Rydberg blockade on a king's graph with vacancies (40 atoms), at detuning Δ = 1

40 atoms sit on a square grid of spacing 1 (dots are empty):
  1  2  3  4  5  6  .
  .  7  8  9 10 11 12
 13 14 15 16  . 17  .
 18 19 20  . 21 22 23
  . 24 25 26  .  . 27
 28 29 30 31 32  . 33
 34 35 36 37 38 39 40
A radius of 1.6 blockades 103 pairs. No such pair may be doubly excited. In units of half the Rabi frequency, H = −Σ σˣᵢ − Δk on the allowed configurations, where k counts excited atoms and Δ = 1. Bound the lowest energy E₀.

Bounds, including those on Hψ/ψ, ⟨k⟩ and the cliques' levels, are rounded outwards (lower ones down, upper ones up). Widths come from the printed bounds.

Keeping the blockade only inside the cliques {1,2,7}, {3,4,8,9}, {5,6,10,11}, {12,17}, {13,14,18,19}, {15,16,20}, {21,26}, {22,23,27}, {24,25,29,30}, {28,34,35}, {31,32,37,38}, {33,39,40}, {36} enlarges the space, which can only lower the energy. Each clique is then a superatom whose drive grows as √size, with lowest level −(1 + √(1 + 4×4))/2 > −2.562, −(1 + √(1 + 4×3))/2 > −2.303, −(1 + √(1 + 4×2))/2 = −2 and −(1 + √(1 + 4×1))/2 > −1.619, so E₀ ≥ −5×2.562 − 5×2.303 − 2×2 − 1.619 = −29.944. Keeping it inside the larger parts {1…20} and {21…40}, with 1576 and 2450 states, certified diagonalization gives E₀ ≥ −12.214 − 13.267 = −25.481.

Off-diagonal elements are ≤ 0, so E₀ ≥ min Hψ/ψ for any ψ > 0 (Barta). The N(k) configurations with k excitations leave at most F(k) atoms free to be excited. Take ψ = 0.75ᵏ. Then Hψ/ψ (last column) is lowest for an excited set that leaves the most free:
k | N | F | −k/0.75 − k − 0.75F ≥
0 | 1 | 40 | −30
1 | 40 | 37 | −30.09
2 | 677 | 34 | −30.17
3 | 6373 | 31 | −30.25
4 | 36,914 | 27 | −29.59
5 | 137,517 | 24 | −29.67
6 | 334,759 | 21 | −29.75
7 | 530,858 | 18 | −29.84
8 | 537,961 | 15 | −29.92
9 | 336,167 | 12 | −30
10 | 122,779 | 9 | −30.09
11 | 24,425 | 6 | −30.17
12 | 2405 | 3 | −30.25
13 | 92 | 0 | −30.34
So this ψ gives E₀ ≥ −30.34. From above, ψ = 0.75ᵏ weights the rows by N×0.5625ᵏ ≈ 1, 22.5, 214, 1134, 3696, 7744, 10,604, 9459, 5392, 1895, 389, 43.6, 2.41, 0.0519. The unrounded weights give ⟨k⟩ ≥ 6.202, so E₀ ≤ −(1 + 2/0.75)⟨k⟩ ≤ −22.74.

Now let ψ be any function of k. Barta gives E₀ ≥ −29.94 if every ratio r(k) = ψ(k+1)/ψ(k) has F(k)r(k) ≤ 29.94 − k − k/r(k−1). Rounding each down:
  r(0) = 29.94/40 → 0.7485
  r(1) = (29.94 − 1 − 1/0.7485)/37 → 0.746
  r(2) = (29.94 − 2 − 2/0.746)/34 → 0.7429
  r(3) = (29.94 − 3 − 3/0.7429)/31 → 0.7387
  r(4) = (29.94 − 4 − 4/0.7387)/27 → 0.7601
  r(5) = (29.94 − 5 − 5/0.7601)/24 → 0.765
  r(6) = (29.94 − 6 − 6/0.765)/21 → 0.7665
  r(7) = (29.94 − 7 − 7/0.7665)/18 → 0.767
  r(8) = (29.94 − 8 − 8/0.767)/15 → 0.7673
  r(9) = (29.94 − 9 − 9/0.7673)/12 → 0.7675
  r(10) = (29.94 − 10 − 10/0.7675)/9 → 0.7678
  r(11) = (29.94 − 11 − 11/0.7678)/6 → 0.7688
  r(12) = (29.94 − 12 − 12/0.7688)/3 → 0.777
and finally 29.94 − 13 − 13/0.777 ≈ 0.21 ≥ 0. This is a tridiagonal eigenproblem with squared off-diagonals (k+1)F(k) = 40, 74, 102, 124, 135, 144, 147, 144, 135, 120, 99, 72, 39. Rayleigh's upper bound replaces F(k) by its mean (k+1)N(k+1)/N(k), giving 40, 67.7, 84.7, 92.7, 93.1, 87.6, 77.7, 64.9, 50.6, 36.5, 24.1, 14.2, 6.46.

Barta's and Rayleigh's bounds, each optimized separately, with parameters counted after symmetry and widths relative to the 9.8 that driving provably gains below −13:
  ψ(k), from the two tridiagonal eigenvalues (13 parameters): [−29.94, −22.80], 73%
The larger parts do better from below, and narrow that to [−25.481, −22.80], 27%.

Elsewhere ψ(k) gives [−8.60, −7.78] at Δ = −4, [−22.55, −17.58] at Δ = 0, [−39.01, −30.38] at Δ = 2 and [−261.94, −260.32] at Δ = 20. For large Δ the ends approach −13Δ − 39/Δ and −13Δ − 6.46/Δ.